Building a superpotential for a harmonic trap with a Gaussian plug in two dimensions, one function at a time

In the continuum in two dimensions, H = −½∇² + V(r) (ħ = 1, unit mass), with V(r) = r²/2 + 20e^(−2r²). Bound the lowest level E with m = 0 and with |m| = 2 by factorizing H. Errors are relative to the kinetic energy.

Bounds are rounded outwards (lower ones down, upper ones up). Errors come from the printed numbers, unless stated otherwise.

For m = 0 and any φ(r), let A = d/dr − 1/(2r) + φ. On reduced radial functions H = ½A†A + L, where L = V + ½(φ′ + φ/r − φ²), so E ≥ inf L (Barta), as A†A ≥ 0. If the solution of Au = 0 has a finite norm and energy, it gives the upper bound ⟨L⟩. Maximizing inf L is a convex problem. Of 33 candidate terms, each step adds the one that does best and can be rounded and proved in interval arithmetic, with near ties going to the shorter formula. A few of the others, picked by rank, are compared with it, using unrounded and uncertified optima. The tables give each step's bounds, L at a few radii, and the time to round and prove the lower bound. Errors are measured from the middle of the node count's interval.

1. Alone, r e^(−r²) leaves an error of 179%. Using r instead would make it about the same, and using r/√(25 + r²) instead would make it about the same. With φ = −3r e^(−r²), L = 0.5r² − 3e^(−r²) + 3r²e^(−r²) + 20e^(−2r²) − 4.5r²e^(−2r²) ≥ 1.6, tightest at r ≈ 1.4.
2. Adding r removes 83% of the error. That gain would be 98% as large with r/√(25 + r²), 93% with √(0.5 + r) and under 1% with 1/r. With φ = −5.6r e^(−r²) + 0.53r, L = 0.53 + 0.35955r² − 5.6e^(−r²) + 8.568r²e^(−r²) + 20e^(−2r²) − 15.68r²e^(−2r²) ≥ 2.476, tightest at r ≈ 1.1 and 2.0. Here u = √r exp(−0.265r² − 2.8e^(−r²)).
3. Adding r e^(−2r) removes 52% of the error. That gain would be 96% as large with r/(0.25 + r²), under 1% with e^(−r) and under 1% with a constant. With φ = −r e^(−r²) + 0.78r − 14.2r e^(−2r), L = 0.78 + 0.1958r² − 14.2e^(−2r) + 14.2r e^(−2r) + 11.076r²e^(−2r) − 100.82r²e^(−4r) − e^(−r²) + 1.78r²e^(−r²) − 14.2r²e^(−r(2 + r)) + 20e^(−2r²) − 0.5r²e^(−2r²) ≥ 2.57, tightest at r ≈ 1.3 and 2.3.
4. Adding e^(−0.5r) removes 37% of the error. That gain would be 91% as large with 1/(5 + r). With φ = 4r e^(−r²) + 0.3r − 51.7r e^(−2r) + 5.6e^(−0.5r), φ′ = (4 − 8r²)e^(−r²) + 0.3 + 51.7(2r − 1)e^(−2r) − 2.8e^(−0.5r) and L ≥ 2.602, tightest at r ≈ 1.3 and 2.2.
5. Adding r/(0.25 + r²) removes 49% of the error. That gain would be 44% as large with r e^(−0.04r²). With φ = r e^(−r²) + r − 15.3r e^(−2r) + 11.7e^(−0.5r) − 10.26r/(0.25 + r²), φ′ = (1 − 2r²)e^(−r²) + 1 + 15.3(2r − 1)e^(−2r) − 5.85e^(−0.5r) + 41.04(1 + 2r)(2r − 1)/(1 + 4r²)² and L ≥ 2.629, tightest at r ≈ 1.3 and 2.2.

A validated node count gives 2.6571 < E < 2.6572, with a kinetic energy near 0.591.
step | lower | error | upper | error | L(0.7) | L(1.3) | L(1.7) | L(2.2) | L(3) | time
1 | 1.6 | 179% | u ∉ L² | – | 5.99 | 1.65 | 1.78 | 2.51 | 4.50 | 10 ms
2 | 2.476 | 31% | 2.710 | 8.9% | 4.470 | 2.555 | 2.556 | 2.550 | 3.775 | 40 ms
3 | 2.57 | 15% | 2.671 | 2.3% | 4.444 | 2.571 | 2.633 | 2.576 | 2.856 | 90 ms
4 | 2.602 | 9.3% | 2.673 | 2.7% | 2.649 | 2.604 | 2.639 | 2.602 | 3.388 | 0.2 s
5 | 2.629 | 4.8% | 2.668 | 1.8% | 2.657 | 2.632 | 2.650 | 2.630 | 2.974 | 0.2 s

Refitting without one term multiplies the final unrounded error by 1.3 (r e^(−r²)), 2.5 (r), 2.6 (r e^(−2r)), 3.1 (e^(−0.5r)) and 2.0 (r/(0.25 + r²)). At step 4 the dual optimum (uncertified), the lowest-energy distribution that these terms can't rule out, puts probabilities 0.0072, 0.4751 and 0.5177 at r ≈ 0.5953, 1.318 and 2.224. Its ⟨r⟩ ≈ 1.78 and ⟨V⟩ ≈ 2.06 compare with the true 1.75 and 2.07.

For |m| = 2, L = V + ½(φ′ + 5φ/r − φ²).

1. Alone, r leaves an error of 30%. Using r/√(25 + r²) instead would make it 1.1 times as large, and using r/(25 + r²) instead would make it 1.3 times as large. With φ = 0.9r, L = 2.7 + 0.095r² + 20e^(−2r²) ≥ 3.03, tightest at r ≈ 1.7. Here u = r^(5/2) exp(−0.45r²).
2. Adding r e^(−r²) removes 81% of the error. That gain would be 90% as large with r e^(−2r). With φ = 0.87r − 2.9r e^(−r²), L = 2.61 + 0.12155r² − 8.7e^(−r²) + 5.423r²e^(−r²) + 20e^(−2r²) − 4.205r²e^(−2r²) ≥ 3.331, tightest at r ≈ 2.1. Here u = r^(5/2) exp(−0.435r² − 1.45e^(−r²)).
3. Adding r/(0.25 + r²) removes 31% of the error. That gain would be 91% as large with r e^(−2r). With φ = r − 2r e^(−r²) − 0.524r/(0.25 + r²), L = 3 − 1.572/(0.25 + r²) + 0.524r²/(0.25 + r²) + 0.386712r²/(0.25 + r²)² − 6e^(−r²) + 4r²e^(−r²) − 1.048r²e^(−r²)/(0.25 + r²) + 20e^(−2r²) − 2r²e^(−2r²) ≥ 3.352, tightest at r ≈ 1.4 and 2.4.

A validated node count gives 3.39952 < E < 3.39953, with a kinetic energy near 1.25.
step | lower | error | upper | error | L(0.9) | L(1.4) | L(1.9) | L(2.4) | L(3) | time
1 | 3.03 | 30% | 3.62 | 18% | 6.73 | 3.28 | 3.06 | 3.25 | 3.56 | 8 ms
2 | 3.331 | 5.5% | 3.4047 | 0.41% | 4.076 | 3.353 | 3.347 | 3.381 | 3.709 | 40 ms
3 | 3.352 | 3.8% | 3.4038 | 0.34% | 4.249 | 3.356 | 3.388 | 3.353 | 3.384 | 70 ms

At step 3 the dual optimum (uncertified), the lowest-energy distribution that these terms can't rule out, puts probabilities 0.45 and 0.55 at r ≈ 1.37 and 2.31. Its ⟨r⟩ ≈ 1.89 and ⟨V⟩ ≈ 2.10 compare with the true 1.90 and 2.14.

These factorizations alone put the excitation energy between 0.684 and 0.775.